A spin-5 Bose gas with collision energies 5, 0, 4, 2, 4, 3: bounds for all particle numbers

N bosons of spin f = 5 share one spatial mode, so each has 11 states. With n_F the number of pairs of total spin F = 0, 2, 4, 6, 8, 10,
H = 5 n₀ + 4 n₄ + 2 n₆ + 4 n₈ + 3 n₁₀.
Bound the ground-state energy E_N for every N, and the energy per pair e = lim 2E_N/N².

Bounds are rounded outwards (lower ones down, upper ones up), and the certificate's constant and x_F terms down. Gaps and percentages come from the printed numbers, and pair fractions are rounded to sum to 1.

The energy per pair is linear in the fractions x_F of pairs with each F, and any condensate bounds it from above. In one Zeeman state the x_F are squared Clebsch–Gordan coefficients, and the energies are about 3 for |5⟩, 3.474 for |4⟩, 2.923 for |3⟩, 3.269 for |2⟩, 2.651 for |1⟩ and 2.996 for |0⟩. The lowest has x = (0, 25/143, 20/143, 28/187, 504/2717, 1470/4199). Among all superpositions of two Zeeman states, the following have the two lowest interior minima. The state √p |4⟩ + √(1 − p) |−3⟩ has at most (66/19) p² + (4721/1615) (1 − p)² + 3.4363 p(1 − p), which is at most 2.433 at p = 0.407. The state √p |5⟩ + √(1 − p) |−5⟩ has at most 3 p² + 3 (1 − p)² + 4.0074 p(1 − p), which is at most 2.502 at p = 1/2. Varying all 11 amplitudes gives e ≤ 2.414, with x ≈ (0.018, 0.215, 0.024, 0.221, 0.222, 0.300).

For k = 1, …, 10, the rank-k multipole's square, N + 2 Σ R_k(F) n_F with the 6j symbol R_k(F) = 11{5 5 F; 5 5 k}, isn't negative. So G_k = Σ R_k(F) x_F ≥ −1/(N − 1), which tends to 0. Minimizing over the x_F under such conditions bounds e from below. Start from e ≥ 0 at x₂ = 1, and each time impose the violated one that gains most. Only the closest runners-up are named, and bounds come from the unrounded minima.
1. G₁ = (−30 x₀ − 27 x₂ − 20 x₄ − 9 x₆ + 6 x₈ + 25 x₁₀)/30 is −0.9 there. Imposing G₁ ≥ 0 gives e ≥ 1.557, at x₂ = 25/52 and x₁₀ = 27/52. In its place, G₆ (which was −0.38) would give 1.382, G₈ (which was −0.45) would give 1.123 and G₃ (which was −0.45) would give 1.086.
2. G₆ = (13260 x₀ − 5066 x₂ + 2040 x₄ − 1271 x₆ + 4614 x₈ + 225 x₁₀)/13260 is −0.175 there. Imposing G₆ ≥ 0 gives e ≥ 2.201, at x₀ ≈ 0.1245, x₂ ≈ 0.3491 and x₁₀ ≈ 0.5264. In its place, G₈ (which was −0.21) would give 1.879 and G₃ (which was −0.046) would give 1.636.
3. G₉ = (−16796 x₀ + 1938 x₂ + 7752 x₄ + 2109 x₆ + 134 x₈ + x₁₀)/16796 is −0.084 there. Imposing G₉ ≥ 0 gives e ≥ 2.284, at x₀ ≈ 0.042, x₂ ≈ 0.347, x₈ ≈ 0.243 and x₁₀ ≈ 0.368. In its place, G₃ (which was −0.11) would give 2.275.
4. G₃ = (−2730 x₀ − 1232 x₂ + 805 x₄ + 1036 x₆ − 924 x₈ + 900 x₁₀)/2730 is −0.160 there. Imposing G₃ ≥ 0 gives e ≥ 2.340, at x₀ ≈ 0.0553, x₂ ≈ 0.2272, x₆ ≈ 0.2232, x₈ ≈ 0.1344 and x₁₀ ≈ 0.3599. In its place, G₈ (which was −0.10) would give 2.324.
5. G₅ = (−156 x₀ + 22 x₂ + 40 x₄ − 59 x₆ + 66 x₈ + 9 x₁₀)/156 is −0.030 there. Imposing G₅ ≥ 0 gives e ≥ 2.364, at x₀ ≈ 0.036, x₂ ≈ 0.217, x₆ ≈ 0.241, x₈ ≈ 0.185 and x₁₀ ≈ 0.321.
All 10 now hold. As Σ x_F = 1,
5 x₀ + 4 x₄ + 2 x₆ + 4 x₈ + 3 x₁₀ ≥ 2.3638 + 0.147 G₁ + 4.76 G₆ + 1.17 G₃ + 0.813 G₅ + 0.0062 x₀ + 0.4484 x₄,
so for every N, 2.3638 N(N − 1) − 6.89 N ≤ 2E_N ≤ 2.414 N(N − 1). This certificate is rounded. The unrounded one, which isn't printed, proves the stronger 2.364.

Unrounded, the best condensate has, for k ≤ 8, G₁ ≈ 0, G₂ ≈ 0.16, G₃ ≈ 0, G₄ ≈ 0.15, G₅ ≈ 0.047, G₆ ≈ 1.3×10⁻⁵, G₇ ≈ 0.20, G₈ ≈ 0.013. With its energy rounded up to 2.414, the excess of 0.0502 over 2.3638 comes from the certificate's terms (multiplier times value in the unrounded state), led by 0.813·0.0466 for G₅ (75%) and 0.4484·0.0243 for x₄ (22%). The other 3% is rounding and smaller terms.

Any q of the bosons have at least the q-particle ground energy, so that energy per pair also bounds e. It can be taken for the plain H, or after subtracting the best multiples of the G_k.
q | levels | e ≥, plain | e ≥, with G_k | gap | time
2 | 6 | 0.000 | 2.364 | 8.5% | 1 ms
3 | 18 | 1.464 | 2.368 | 7.8% | 0.1 s
4 | 55 | 1.464 | 2.368 | 7.8% | 0.3 s
6 | 338 | 1.892 | 2.372 | 7.2% | 1 s
Gaps are shares of 3 − 2.414, the gain over the mean pair energy. So 2.372 ≤ e ≤ 2.414, with the lower bound from the row q = 6, whose own certificate isn't printed. With the energy capped at that upper bound, the linear program proves that the optimal condensate has x₀ ≤ 0.074 and a spin per boson, √(30 G₁), of at most 1.93.

At finite N, the bounds on E_N are:
N | ≥ (same certificate) | ≥ (linear program at this N) | ≤ (diagonalization) | ≤ (condensate)
5 | 6.4 | 11.6 | 18.5 | 24.2
6 | 14.7 | 19.8 | 28.4 | 36.3
8 | 38.6 | 44.3 | 56.8 | 67.6
9 | 54.0 | 59.9 | 76.0 | 87.0
12 | 114.6 | 119.9 | 143.7 | 159.4